Stability against breakup of an exciton on a neutral double donor with hole mass 1 and electron mass 3

Five point charges move in continuous three-dimensional space, with H = Σ pᵢ²/2mᵢ + Σᵢ<ⱼ qᵢqⱼ/rᵢⱼ and ħ = 1. Particles 1 to 5 have charges +2, −1, −1, −1, +1 and masses ∞, 3, 3, 3, 1. E is the bottom of the spectrum. No exclusion principle is imposed, as if identical particles were bosons or all had different internal states. Labels such as 12 name groups of particles. Is there a bound state, and by how much?

All bounds are rounded outwards (lower ones down, upper ones up), with T and the required −V rounded up. Percentages come from the printed numbers and, except the first trial function's, are rounded down.

By the HVZ theorem the continuum starts at the lowest breakup into two fragments. A trial energy proves binding only against lower bounds on those. A fragment with no attraction counts as 0, and a pair with attraction −g/r and ν = 1/mᵢ + 1/mⱼ has −g²/(2ν). Triples are bounded below by a verified local energy (Barta) or by their pairs, and quadruples by a splitting into triples. Upper bounds come from Gaussians or from their own breakups. Rounded outwards:
12, 13, 14: g = 2, ν = 1/3, energy −6
25, 35, 45: g = 1, ν = 4/3, energy −0.375
123, 124, 134: [−8.7314, −8.7111], at least 45% below its pair 12
125, 135, 145: [−6.0110, −6.0000], not shown to be below its pair 12
235, 245, 345: [−0.4021, −0.4002], at least 6.7% below its pair 25
1234: [−9.5323, −9.1534]
1235, 1245, 1345: [−8.7684, −8.7111]
2345: [−0.5855, −0.4002]

The breakups, up to symmetry, are:
fragments | their charges | energy
1234 + 5 | −1, +1 | [−9.5323, −9.1534]
123 + 45 | 0, 0 | [−9.1064, −9.0861]
1235 + 4 | +1, −1 | [−8.7684, −8.7111]
235 + 14 | −1, +1 | [−6.4021, −6.4002]
125 + 34 | +2, −2 | [−6.0110, −6.0000]
2345 + 1 | −2, +2 | [−0.5855, −0.4002]
234 + 15 | −3, +3 | 0
The lowest is 1234 + 5. If the lowest breakup has oppositely charged fragments, their 1/r tail binds them. So it's enough to get below the breakups whose fragments aren't oppositely charged, which lie at or above −9.1064 (123 + 45). The fragments 1234 + 5 already do, so the system is bound whatever a trial function gives.

A first trial function is exp(−Σ aᵢⱼrᵢⱼ²), with a₁₂ = a₁₃ = a₁₄ = 4.3, a₂₅ = a₃₅ = a₄₅ = 0.058 and the rest zero. Its kinetic energy is (3/2)Σaν ≈ (3/2)(3 × 4.3 × 1/3 + 3 × 0.058 × 4/3) ≈ 6.80. Each ⟨1/r⟩ is √(8/(πΩ)), where Ω is the pair's resistance in a network of conductances aᵢⱼ: Ω₁₂ = Ω₁₃ = Ω₁₄ = 0.2305, Ω₁₅ = 5.825, Ω₂₃ = Ω₂₄ = Ω₃₄ = 0.4589, Ω₂₅ = Ω₃₅ = Ω₄₅ = 5.900. The potential energy is −6 × 3.324 + 2 × 0.6612 + 3 × 2.356 − 3 × 0.6570 ≈ −13.52. The total, about −6.72, is 30% short of −9.5323.

Sums of such Gaussians, symmetrized and with every aᵢⱼ locally optimized as a random search adds terms, under a growing cap on their widths, give in ball arithmetic the upper bounds U. Margins are relative, and rounded down.
Gaussians | U | margin below −9.5323 | below −9.1534 (no proof) | seconds
1 | −8.47 | −11.2% | −7.47% | 0.03
4 | −9.38 | −1.60% | 2.47% | 0.2
12 | −9.51 | −0.234% | 3.89% | 0.8
35 | −9.5562 | 0.250% | 4.40% | 2.7
100 | −9.5631 | 0.323% | 4.47% | 9.4
300 | −9.5638 | 0.330% | 4.48% | 51

U first passes −9.5323 with 35 Gaussians. The system is bound, by at least 0.0315. A separate splitting of H into triples gives E ≥ −10.661, so the binding energy is at most 1.51.

In the last trial state (⟨1/r⟩ is rounded so as to raise the energy, and ⟨r⟩ is uncertified):
pairs | qᵢqⱼ | ⟨1/r⟩ | ⟨r⟩ | ⟨r⟩ of the pair alone
12, 13, 14 | −2 | 4.1361 | 0.423 | 0.250
15 | +2 | 0.74137 | 1.86 | –
23, 24, 34 | +1 | 2.1490 | 0.660 | –
25, 35, 45 | −1 | 0.74671 | 1.89 | 2.00
Its potential energy is thus V ≤ −19.126, and its kinetic energy is found to be T ≤ 9.2451/m₂ + 9.2451/m₃ + 9.2451/m₄ + 0.31886/m₅. For other masses the same state, best dilated, gives E ≤ −V²/(4T). That proves binding if it's below each breakup whose fragments don't have opposite charges, since a 1/r tail binds any that do. For a fragment of three or more, lighter particles keep the lower bound, and ones f times as heavy at worst multiply it by f. For example:
change | T | E ≤ | those breakups ≥ | verdict
m₂ × 0.5 | 12.646 | −7.231 | −9.107 (123 + 45) | undecided
m₂ × 0.9 | 9.9064 | −9.231 | −9.107 (123 + 45) | bound
m₂ × 1.1 | 9.2839 | −9.850 | −9.980 (123 + 45) | undecided
m₂ × 2 | 8.0232 | −11.398 | −17.838 (123 + 45) | undecided
m₅ × 0.5 | 9.8829 | −9.253 | −8.946 (123 + 45) | bound
m₅ × 0.9 | 9.5994 | −9.526 | −9.078 (123 + 45) | bound
m₅ × 1.1 | 9.5350 | −9.591 | −9.134 (123 + 45) | bound
m₅ × 2 | 9.4046 | −9.724 | −9.332 (123 + 45) | bound
m₂, m₃ and m₄ × 0.5 | 18.810 | −4.861 | −9.032 (123 + 45) | undecided
m₂, m₃ and m₄ × 0.9 | 10.592 | −8.633 | −9.097 (123 + 45) | undecided
m₂, m₃ and m₄ × 1.1 | 8.7235 | −10.483 | −9.989 (123 + 45) | bound
m₂, m₃ and m₄ × 2 | 4.9415 | −18.506 | −17.892 (123 + 45) | bound
At the original masses it's enough that −V ≥ 19.097 > √(4 × 9.5640 × 9.5323). The repulsions add up to at most 7.930 and can only raise thresholds, so they could all be 0.36% stronger.